A one-dimensional complex A₅B with contact forces

The real line holds five bosons A of mass 1 and charge −1 and one particle B of mass 2 and charge 6. H = Σpᵢ²/2mᵢ + Σgᵢⱼδ(xᵢ − xⱼ) over 15 pairs (ħ = 1), with the charges' products g(AA) = 1 and g(AB) = −6. Is A₅B stable, and where is the bottom E of its spectrum?

Decimal bounds, including those on the margin of stability, are rounded outwards (lower ones down, upper ones up). Percentages come from the printed bounds.

A pair of reduced mass μ has the cusp exp(−κ|x|), with κ = −μg: κ(AA) = −1 × 1/2 = −1/2 and κ(AB) = 6 × 2/3 = 4. So AB is bound at −½ × 4 × 6 = −12.

Hall–Post: the internal kinetic energy is the sum of the pairs' relative ones with weights (mᵢ + mⱼ)/7, and each weight divides that pair's energy. Dropping the AA repulsion leaves E ≥ −5 × 12/(3/7) = −140.

Barta: E is at least the least Hψ/ψ of any positive ψ. The product ψ of the 15 cusps cancels every δ, and decays in each gap at the rate a = Σκ of the pairs spanning it. With vᵢ = −∂ᵢ ln ψ/mᵢ, the three orderings up to reflection have
ordering | a | v | Hψ/ψ = −Σ½mv² | probability
AAAAAB | 2, 5, 9, 14, 20 | −2, −3, −4, −5, −6, 10 | −2 − 9/2 − 8 − 25/2 − 18 − 100 = −145 | 1/39
AAAABA | 2, 5, 9, 14, 2 | −2, −3, −4, −5, 6, 2 | −2 − 9/2 − 8 − 25/2 − 36 − 2 = −65 | 10/39
AAABAA | 2, 5, 9, 5, 2 | −2, −3, −4, 2, 3, 2 | −2 − 9/2 − 8 − 4 − 9/2 − 2 = −25 | 28/39
The least value, in AAAAAB, proves E ≥ −145. The probabilities go as 1/Πa, and averaging gives E ≤ −115/3 ≤ −38.3333.

The v need not be a gradient. Squaring ∂ᵢ + mᵢvᵢ proves E ≥ −max Σ½mv² whenever the separation speeds of two neighbours, before and after their exchange, add up to at least −2g: −2 for AA and 12 for AB. The optimum rounds to this, with v reversed and negated in mirror images.
ordering | v | Σ½mv²
AAAAAB | −0.21, −1.21, −2.21, −3.21, −4.21, 5.52 | 47.68065
AAAABA | −1.55, −2.55, −3.55, −4.55, 3.32, 5.59 | 47.75145
AAABAA | −2.89, −3.89, −4.89, 1.11, 5.24, 4.24 | 47.64785
In AAABAA, for instance, AA has 2 × (−1) = −2, AB has 6 + 6 = 12 with AABAAA and BA has 4.13 + 7.87 = 12 with AAAABA. Hence E ≥ −47.75145.

For an upper bound, let the rate in a gap depend freely on the two groups that it separates: a = 3.2 for A–A₄B, 15.7 for B–A₅, 6.8 for A₂–A₃B, 13.2 for AB–A₄ and 10.2 for A₃–A₂B.
ordering | probability | v | Σ½mv² | contacts Σga
AAAAAB | 0.0648 | −3.2, −3.6, −3.4, −3, −2.5, 7.85 | 86.63 | 3.2 + 6.8 + 10.2 + 13.2 − 94.2 = −60.8
AAAABA | 0.3180 | −3.2, −3.6, −3.4, −3, 5, 3.2 | 52.00 | 3.2 + 6.8 + 10.2 − 79.2 − 19.2 = −78.2
AAABAA | 0.6172 | −3.2, −3.6, −3.4, 1.7, 3.6, 3.2 | 31.87 | 3.2 + 6.8 − 61.2 − 40.8 + 3.2 = −88.8
The unrounded entries give E ≤ −41.7955, and sums of 3, 8 and 24 such functions, which lack in–out correlation between identical particles, give −41.9167, −42.1480 and −42.2244 (1.0 s).

Against E ≤ −42.2244, relative gaps are 232% for Hall–Post, 243% for Barta and 13% for the unrounded v, whose bound is −47.6909 (10 ms). Dropping the AA repulsion lowers that to −65.281. Uncertified, the optimum's multipliers (and the trial state) give probability 0.461 (0.601) to AAABAA, 0.358 (0.325) to AAAABA and 0.181 (0.074) to AAAAAB, while ⟨δ⟩ is 1.34 (1.67) for AA and 3.63 (3.37) for AB.

The same bound on the fragments gives thresholds of at least −40.6266 for A + A₄B, at least −32.3734 for A₂ + A₃B, at least −22.8372 for A₃ + A₂B, −12 for AB + A₄ and 0 for B + A₅. So A₅B is stable, by at least 1.5978, or about 3.8% of |E|.